Young-diagram inequalities for the SU(5) twisted AB₂ chain

For each n ∈ ℤ, the sites aₙ, bₙ and cₙ have five states (colours), P swaps two sites, and

H = Σₙ [2 [P(aₙ, bₙ) + P(cₙ, aₙ₊₁)] + P(aₙ, cₙ) + P(bₙ, aₙ₊₁)].

Bound the ground-state energy per cell, e, in exact rationals.

Bounds are rounded outwards (lower ones down, upper ones up), but values after ≈ are rounded to the nearest. The gap and percentages come from the printed bounds.

Averaged over n, let x = ⟨P(aₙ, bₙ) + P(cₙ, aₙ₊₁)⟩/2 and y = ⟨P(aₙ, cₙ) + P(bₙ, aₙ₊₁)⟩/2, so that e = 4x + 2y. A block here is two groups of sites, with one coupling inside each and one between them. The sum P(A) of all swaps in a group equals Σ(column − row) over the boxes of its Young diagram, which has at most five rows and is written by row lengths. The swaps across are P(A; B) = P(A ∪ B) − P(A) − P(B), and α⊗β → γ gives the diagrams of A, B and A ∪ B. A block's lowest level, averaged over its images under the lattice's symmetries, is a linear inequality on the means, and a linear program combines these.

Single bonds give x ≥ −1 and y ≥ −1, so e ≥ −4 − 2 = −6. Such blocks of three, four, five or six gain nothing in x and y alone.

Bring in the uncoupled p = ⟨P(aₙ, aₙ₊₁)⟩, which must cancel in the end:
- 2P(a₁, a₂; b₁) − P(a₁, a₂) is least for [11]⊗[1] → [111], at 2(−3 + 1) − (−1) = −3, tied with [2]⊗[1] → [21], so 2x + 2y − p ≥ −3.
- P(a₁, b₁, c₁, b₂, c₂; a₂) is least for [2111]⊗[1] → [21111], at −9 + 5 = −4, so 2x + 2y + p ≥ −4.
Then e = 2x + (1/2)(2x + 2y − p) + (1/2)(2x + 2y + p) ≥ −2 − 3/2 − 2 = −11/2 = −5.5. An optimal point is x = −1, y = −3/4, p = −1/2.

Bring in the uncoupled q = ⟨P(cₙ, bₙ₊₁)⟩ and r = ⟨P(aₙ, bₙ₊₁) + P(cₙ, aₙ₊₂)⟩/2, which must cancel in the end:
- P(c₁, b₂, c₂, b₃; a₂, a₃) − P(a₂, a₃) is least for [1111]⊗[2] → [21111], at (−9 + 6 − 1) − 1 = −5, tied with [211]⊗[11] → [21111], [211]⊗[2] → [2211] and [22]⊗[2] → [222], so 4x + 2y − p + 2r ≥ −5.
- 2P(c₁, b₂; a₂) − P(c₁, b₂) is least for [11]⊗[1] → [111], at 2(−3 + 1) − (−1) = −3, tied with [2]⊗[1] → [21], so 4x − q ≥ −3.
- 2P(a₁, b₂; c₁) − P(a₁, b₂) is least for [11]⊗[1] → [111], at 2(−3 + 1) − (−1) = −3, tied with [2]⊗[1] → [21], so 2y + 2q − r ≥ −3.
Then e = (3/14)(2x + 2y − p) + (5/14)(2x + 2y + p) + (1/7)(4x + 2y − p + 2r) + (4/7)(4x − q) + (2/7)(2y + 2q − r) ≥ −9/14 − 10/7 − 5/7 − 12/7 − 6/7 = −75/14 ≈ −5.3571. An optimal point is x = −13/14, y = −23/28, p = −1/2, q = −5/7, r = −1/14.

All two-group blocks of up to six among seven consecutive sites (ordered a₁, b₁, c₁, a₂, …), with 12 unknowns, give e ≥ −186/35 ≈ −5.3143 from 6 inequalities, a separate certificate that is not printed. The uncoupled p, q and r were picked with hindsight, by trying subsets of the means in this program's certificate.

From above, take products of antisymmetrized blocks. A swap is −1 inside one, and between blocks its mean is the chance of equal colours. Periods of 1, 2, 3 and 4 cells were searched.
- Single sites, repeated every cell: give colour 1 to a₁ and colour 2 to b₁, c₁. Then x = 0 and y = 0, so e ≤ 0.
- Pairs, repeated every two cells: antisymmetrize a₁b₁ in colours {1, 2} and c₁a₂ in colours {3, 4}; give colour 5 to b₂, c₂. Then x = (−2×1 + 2×0)/4 = −1/2 and y = 0, so e ≤ −2.
- Up to five sites, repeated every three cells: antisymmetrize a₁b₁c₁a₂b₂ in a singlet and c₂a₃b₃c₃ in colours {1, 2, 3, 4}. Then x = (−5×1 + 1/5)/6 = −4/5 and y = (−3×1 + 3×1/5)/6 = −2/5, so e ≤ −4.

Numerically, weighted clusters of 7 sites certify e ≥ −5.077 (0.1 s for the best cluster tried), and a matrix-product state of bond dimension 32 certifies e ≤ −4.517 (35 s). The gap between the rational bounds −186/35 (from all two-group blocks) and −4 is 1.31, about 23% of the best upper bound's depth below the infinite-temperature energy of 1.2.

The matrix-product state has x = −0.916, y = −0.427, p = −0.160, q = −0.714 and r = 0.096 (uncertified).